The dipole moment μ_z of SiP⁻ from density matrices under an energy cap

SiP⁻ has a bond of 2.01 Å, with z pointing from Si to P. Ĥ is the Coulomb Hamiltonian of 10 electrons (20 more are frozen) in 8 orbitals: 7σ² 8σ² 9σ² 3π⁴ of Hartree–Fock (RHF) in aug-cc-pVDZ, and the 3 virtual combinations closest to the STO-3G space. Its rounded integrals define a finite-basis problem, not the continuum one. Energies are in mEh, with totals counted from E(RHF) = −629.673 Eh. The Fock levels are 7σ −580 (66% on P), 8σ −302 (56% on Si), 9σ −130 (55% on Si), 3π −106 (65% on P), 4π 377 (65% on Si) and 10σ 685 (55% on Si). Percentages are uncertified weights of orbitals on atoms and, below, of vectors in excitations i → a of the RHF determinant (only the largest are listed).

ψ is the lowest of 328 ¹A₁ states (in C₂v), and A is the dipole moment μ_z, Σqz over all charges q, about the centre of nuclear charge (in D). Operators are projected on these states. Enclose ⟨A⟩ in ψ by semidefinite programs over the 352 elements of the one- and two-electron density matrices, given the electron number N, the spin S and an upper bound U on the energy. Bounds are rounded outwards. Widths are taken from the printed bounds; other table entries, intermediate steps and diagnostics use unrounded values.

The one-electron matrix of A has the rounded eigenvalues −7.83, −4.02 (×2), −2.2, 2.46, 4.37 (×2), 8.69, and the frozen electrons add 3.33. Filling the unrounded ones from either end with 5 pairs gives A₋ = −28 ≤ A ≤ A₊ = 38.7. Shell by shell, RHF gives 3.328 (frozen electrons) − 2×1.633 (7σ) + 2×0.623 (8σ) + 2×1.506 (9σ) − 4×1.311 (3π) ≈ −0.9. Every state has ⟨O†O⟩ ≥ 0 for O ~ aa (D), a†a† (Q) and a†a (G), and ⟨O†O + OO†⟩ ≥ 0 for aaa (T1) and a†aa (T2). For O ~ a†a that keep its spin and spatial symmetry, the eigenstate ψ also obeys 8 Brillouin equations ⟨[Ĥ, O]⟩ = 0 (B) and, being the lowest, stability, ⟨[O†, [Ĥ, O]]⟩ ≥ 0 (St). So ⟨A⟩ lies between the extremes of A over all density matrices that pass these tests and have ⟨Ĥ⟩ ≤ U; no gap is needed. With U = −65.08, from full CI, verified dual solutions give these intervals, whose widths are in units of 0.498, the distance from RHF's −0.925 to the uncertified true −0.427:
conditions | largest block | seconds | energy ≥ | ⟨A⟩ | width
D and occupations ≤ 2 | 16 | 0.52 | −3200 | [−27.9, 32.1] | 120
DQ | 16 | 0.55 | −339 | [−8.0, 11.1] | 38
DQG | 24 | 1.4 | −70.7 | [−2.0, 1.2] | 6.4
DQG + B | 24 | 1.3 | −70.7 | [−0.81, 0.04] | 1.7
DQG + T1 + T2 | 160 | 32 | −65.41 | [−0.80, −0.04] | 1.5
DQG + T1 + T2 + B | 160 | 31 | −65.41 | [−0.51, −0.32] | 0.38

B removes 73% of the DQG width. It cannot raise the energy bound, since the relaxed set is closed under orbital rotations. T1 and T2 take the distance from that bound to U from 5.62 to 0.33, for which a square-root law predicts a width of 3.2×√(0.33/5.62) ≈ 0.78; it is 0.76. Keeping occupations between 0 and 2, DQG + B gives [−0.88, 0.11] without D, [−1.3, 1.0] without Q and [−3.4, 7.8] without G.

On states of this N and S, with the squares O†O sorted by O's spin, the DQG certificates read, with rounded multipliers, A + 2.0 ⪰ 0.138(U − Ĥ) + squares, whose mean in ψ includes 64% from singlet G, 13% from triplet G and 11% from singlet Q; and 1.2 − A ⪰ 0.139(U − Ĥ) + squares, whose mean in ψ includes 72% from singlet G, 11% from singlet Q and 11% from triplet G. DQG's extreme one-electron density matrices (uncertified) differ most in:
element | of A | at the minimum | in ψ | at the maximum
3π–4π | 3.92 | −0.045 | 0.026 | 0.097
9σ–10σ | 3.87 | −0.064 | −0.020 | 0.022
7σ–10σ | 0.45 | 0.003 | −0.006 | −0.016
3π (one orbital) | −1.31 | 1.952 | 1.954 | 1.937
The minimum has |⟨[Ĥ, O]⟩| = 110 for the rotation of 9σ into 10σ, and a violated doublet T2 condition, led by a†(3π) a(3π) a(4π). The maximum has |⟨[Ĥ, O]⟩| = 110 for the rotation of 3π into 4π, and a violated doublet T2 condition, led by a†(3π) a(3π) a(4π).

Looser caps give these intervals, beside the extremes over genuine states under the same cap:
cap U | all ¹A₁ states (uncertified) | DQG | DQG + B | DQG + B + St
none | – | [−28.0, A₊] | [−22.9, 36.5] | [−10.3, 17.1]
0 (RHF) | [−5.6, 4.8] | [−5.9, 5.1] | [−2.2, 1.6] | [−2.2, 1.6]
−60.6 (CISD) | [−1.8, 1.0] | [−2.5, 1.7] | [−1.0, 0.2] | [−1.0, 0.2]
−65.08 (full CI) | [−0.48, −0.38] | [−2.0, 1.2] | [−0.81, 0.04] | [−0.81, 0.04]

Under the RHF and CISD caps, DQG + B gives a narrower interval than perfect knowledge of which density matrices belong to states would. With no cap, B and St leave 41% of DQG's interval, and B alone 89%. The RHF value, −0.925, is first excluded by DQG + B, and DQG + T1 + T2 + B proves that correlation in this space raises ⟨A⟩ by 0.41 to 0.61 D. ⟨A⟩ is negative, as DQG + T1 + T2 is the first to prove.